²³Ne in Elliott's model with spin–orbit coupling and pairing: Casimir bounds

²³Ne is modelled as two protons and five neutrons in the sd shell, a finite basis of six oscillator orbitals, outside ¹⁶O. In MeV,
H = −0.05 Q·Q − 2 Σl·s − 0.2 P,
where Q = Σ √(16π/5) r²Y₂ is Elliott's quadrupole operator within the shell (oscillator length 1), Σl·s is the spin–orbit coupling, and P is isovector pairing, which has the eigenvalue 6 on one fully coherent L = S = 0 pair. Bound the ground-state energy E.

Bounds are rounded outwards (lower ones down, upper ones up). Gaps come from the printed numbers.

E is at least the sum of the terms' separate minima, which group theory bounds. Q·Q = 4C − 3L(L + 1) ≤ 4C, with the SU(3) Casimir C = λ² + μ² + λμ + 3λ + 3μ. The orbital symmetry is a Young diagram of 7 boxes, with at most four columns (for the four spin–isospin states), the first two holding at least 5. Its greatest C comes from giving its rows to orbitals (n_z, n_x, n_y) in an extreme order, with λ = Σ(n_z − n_x) and μ = Σ(n_x − n_y). For [4 2 1],
4·(2,0,0) + 2·(1,1,0) + (1,0,1) = (11, 2, 1), so (λ, μ) = (9, 1) and C = 121.
Another order gives 4·(2,0,0) + 2·(1,1,0) + (0,2,0) = (10, 4, 0), so (λ, μ) = (6, 4) and C = 106.
The best eight of the nine diagrams are:
diagram | quanta | (λ, μ) | C | −0.2 C
[4 2 1] | (11, 2, 1) | (9, 1) | 121 | −24.2
[3 3 1] | 3·(2,0,0) + 3·(1,1,0) + (1,0,1) = (10, 3, 1) | (7, 2) | 94 | −18.8
[4 1 1 1] | 4·(2,0,0) + (1,1,0) + (1,0,1) + (0,2,0) = (10, 3, 1) | (7, 2) | 94 | −18.8
[3 2 2] | 3·(2,0,0) + 2·(1,1,0) + 2·(1,0,1) = (10, 2, 2) | (8, 0) | 88 | −17.6
[3 2 1 1] | 3·(2,0,0) + 2·(1,1,0) + (1,0,1) + (0,2,0) = (9, 4, 1) | (5, 3) | 73 | −14.6
[2 2 2 1] | 2·(2,0,0) + 2·(1,1,0) + 2·(0,2,0) + (1,0,1) = (7, 6, 1) | (1, 5) | 49 | −9.8
[3 1 1 1 1] | 3·(2,0,0) + (1,1,0) + (1,0,1) + (0,2,0) + (0,1,1) = (8, 4, 2) | (4, 2) | 46 | −9.2
[2 2 1 1 1] | 2·(2,0,0) + 2·(1,1,0) + (1,0,1) + (0,2,0) + (0,1,1) = (7, 5, 2) | (2, 3) | 34 | −6.8

Next, l·s is 1 in d5/2, 0 in s1/2 and −3/2 in d3/2. Filling in that order with protons and with neutrons, Σl·s ≤ [2·1] + [5·1] = 7. The SO(5) quasi-spin Casimir gives P = (7 − v)(23 − v)/8 + [t(t + 1) − T(T + 1)]/2, when v nucleons of isospin t are unpaired. For T ≥ 3/2, its greatest values are 15 at (v, t, T) = (1, 1/2, 3/2), 25/2 at (1, 1/2, 5/2), 10 at (3, 3/2, 3/2), 9 at (1, 1/2, 7/2) and 17/2 at (3, 1/2, 3/2). Together, E ≥ −24.2 − 2·7 − 0.2·15 = −41.2 MeV.

The density-matrix conditions DQG (⟨O†O⟩ ≥ 0 for O quadratic in the nucleon operators) and T1, T2 (⟨O†O + OO†⟩ ≥ 0 for cubic O), averaged over isospin with ⟨T²⟩ ≥ 15/4, treat the terms together. The caps Q·Q ≤ 484, Σl·s ≤ 7 and P ≤ 15 can be added to them. Gaps to the best upper bound are shares of the quadrupole energy's cap, 24.2 MeV, and the relaxations' means are uncertified.
method | bound | gap | ⟨Q·Q⟩ | ⟨Σl·s⟩ | ⟨P⟩ | time
separate minima | ≥ −41.20 | 50% | – | – | – | –
DQG | ≥ −36.41 | 30% | 528.96 | 3.47 | 15.07 | 70 ms
DQG, caps | ≥ −36.07 | 28% | 484.00 | 4.48 | 14.48 | 60 ms
DQG, T1, T2 | ≥ −32.46 | 13% | 441.79 | 4.16 | 10.21 | 0.8 s
DQG, T1, T2, caps | ≥ −32.46 | 13% | 441.79 | 4.16 | 10.21 | 0.7 s
Hartree–Fock | ≤ −26.41 | – | 370.05 | 3.56 | 3.99 | 0.1 s
diagonalization | ≤ −29.22 | – | 418.97 | 3.55 | 5.85 | 0.4 s

The DQG optimum exceeds Q·Q's cap by 44.96 and P's cap by 0.07. Adding one cap alone raises its bound to −36.07 for Q·Q, and the others change nothing to these digits. With T1 and T2, the caps add nothing to these digits. In the best trial state, the terms fall short of their caps by 0.05·(484 − 418.97) ≈ 3.25 MeV (Q·Q), 2·(7 − 3.55) ≈ 6.90 MeV (Σl·s) and 0.2·(15 − 5.85) ≈ 1.83 MeV (P). In all, −32.46 ≤ E ≤ −29.22 MeV, with the lower bound from the row for DQG, T1 and T2, whose own certificate isn't printed. Since no other term can pass its cap, the ground state has ⟨Q·Q⟩ ≥ (29.22 − 2·7 − 0.2·15)/0.05 ≥ 244.